A stack of six layers of electrons and holes

Fermions with the Coulomb interaction fill parallel planes, each with density 1/(πr_s²) and a neutralizing background in that plane, with no tunnelling. In Hartree units, we bound the ground-state energy per particle, ε, for d = 6, 15 and 50.

Layer | Height z | Charge | r_s | Flavours | Principal masses
1 | 0 | −1 | 20 | 2 | 1, 4
2 | d | −1 | 20 | 6 | 1
3 | 2d | −1 | 15 | 4 | 1
4 | 3d | 1 | 30 | 4 | 1
5 | 4d | 1 | 30 | 2 | 1
6 | 5d | 1 | 15 | 1 | 1

Bounds on ε are rounded outwards (lower ones down, upper ones up). Gaps and the trial's gain come from the printed numbers.

A layer with ν flavours has kinetic energy at least t = 1/(ν m r_s²), and its Fermi sea has the exchange energy −8/(3π√ν r_s), with m the masses' geometric mean and exchange reduced by the ellipse. From above, each layer is independently a sea, a polarized sea or a crystal (a polarized determinant of Gaussians on a triangular lattice). Let x be its share of the particles.

Layer | Share x | t | Exchange | Best state | Kinetic | Potential
1 | 9/58 | 0.000625 | −0.0291 | crystal | 0.00433 | −0.05139
2 | 9/58 | 0.000417 | −0.0173 | crystal | 0.00592 | −0.05065
3 | 16/58 | 0.00111 | −0.0283 | crystal | 0.00890 | −0.06627
4 | 4/58 | 0.000278 | −0.0141 | crystal | 0.00308 | −0.03426
5 | 4/58 | 0.000556 | −0.0200 | crystal | 0.00308 | −0.03426
6 | 16/58 | 0.00444 | −0.0566 | crystal | 0.00890 | −0.06627
So Σxt = 0.00175 and ε ≤ −0.0501.

From below (Onsager, Lieb–Narnhofer), smear each charge of layer i, and its background, over a ball of radius Rᵢ, and let zᵢⱼ be the layers' distances. By Newton's theorem that can only lower repulsion, and leaves attraction alone if Rᵢ + Rⱼ ≤ zᵢⱼ. The smeared energy is positive, once the self-energies 3x/(5R) are added. A sheet's potential is −2πn|z|, so unsmearing the backgrounds costs xᵢ⟨|zᵢⱼ + h − h′| − zᵢⱼ⟩/r_s,j² for each ordered pair of layers, h and h′ being heights in their balls. Within a layer that's 18xR/(35r_s²). For hollow shells 3/5 and 18/35 become 1/2 and 2/3.

d = 6 | 1 | 2 | 3 | 4 | 5 | 6
R | 14.5 | 9.9 | 3.9 | 2.1 | 8.1 | 14.1
R/r_s | 0.73 | 0.50 | 0.26 | 0.070 | 0.27 | 0.94
self-energy | 0.00642 | 0.00940 | 0.04244 | 0.01970 | 0.00511 | 0.01174
own background | 0.00289 | 0.00198 | 0.00246 | 0.00008 | 0.00032 | 0.00889
Opposite charges about touch for 2–4 (9.9 + 2.1 ≤ 12), 3–4 (3.9 + 2.1 ≤ 6), 2–5 (9.9 + 8.1 ≤ 18), 3–5 (3.9 + 8.1 ≤ 12), 2–6 (9.9 + 14.1 ≤ 24) and 3–6 (3.9 + 14.1 ≤ 18). The overlap 1–2 (14.5 + 9.9 > 6) costs 0.00159, 5–6 (8.1 + 14.1 > 6) costs 0.00104, 2–3 (9.9 + 3.9 > 6) costs 0.00057, 1–3 (14.5 + 3.9 > 12) costs 0.00012, 4–6 (2.1 + 14.1 > 12) costs 0.00002 and 4–5 (2.1 + 8.1 > 6) costs 0.00002. So ε ≥ 0.00175 − 0.09481 − 0.01662 − 0.00336, which certifies −0.1131.

d = 15 | 1 | 2 | 3 | 4 | 5 | 6
R | 18.2 | 16.4 | 9.3 | 5.7 | 18.9 | 15.5
R/r_s | 0.91 | 0.82 | 0.62 | 0.19 | 0.63 | 1.0
self-energy | 0.00512 | 0.00568 | 0.01780 | 0.00726 | 0.00219 | 0.01068
own background | 0.00363 | 0.00327 | 0.00586 | 0.00022 | 0.00074 | 0.00977
Opposite charges about touch for 3–4 (9.3 + 5.7 ≤ 15). The overlap 1–2 (18.2 + 16.4 > 15) costs 0.00062, 5–6 (18.9 + 15.5 > 15) costs 0.00048, 2–3 (16.4 + 9.3 > 15) costs 0.00022 and 4–5 (5.7 + 18.9 > 15) costs 0.00003. So ε ≥ 0.00175 − 0.04873 − 0.02349 − 0.00135, which certifies −0.0719.

d = 50 | 1 | 2 | 3 | 4 | 5 | 6
R | 21.6 | 21.6 | 16.2 | 32.1 | 32.1 | 16.2
R/r_s | 1.1 | 1.1 | 1.1 | 1.1 | 1.1 | 1.1
self-energy | 0.00431 | 0.00431 | 0.01022 | 0.00129 | 0.00129 | 0.01022
own background | 0.00431 | 0.00431 | 0.01021 | 0.00127 | 0.00127 | 0.01021
The overlap 4–5 costs less than 0.00001. So ε ≥ 0.00175 − 0.03164 − 0.03158 − 0.00001, which certifies −0.0615.

ε ≥ | d = 6 | d = 15 | d = 50
equal shells | −0.1717 (R = 3) | −0.0819 (R = 7.5) | −0.0654 (R = 14.9)
unequal shells | −0.1046 | −0.0713 | −0.0640
unequal balls | −0.1131 | −0.0719 | −0.0615
best gap/0.0519, the trial's gain over Σxt | 105% | 41% | 22%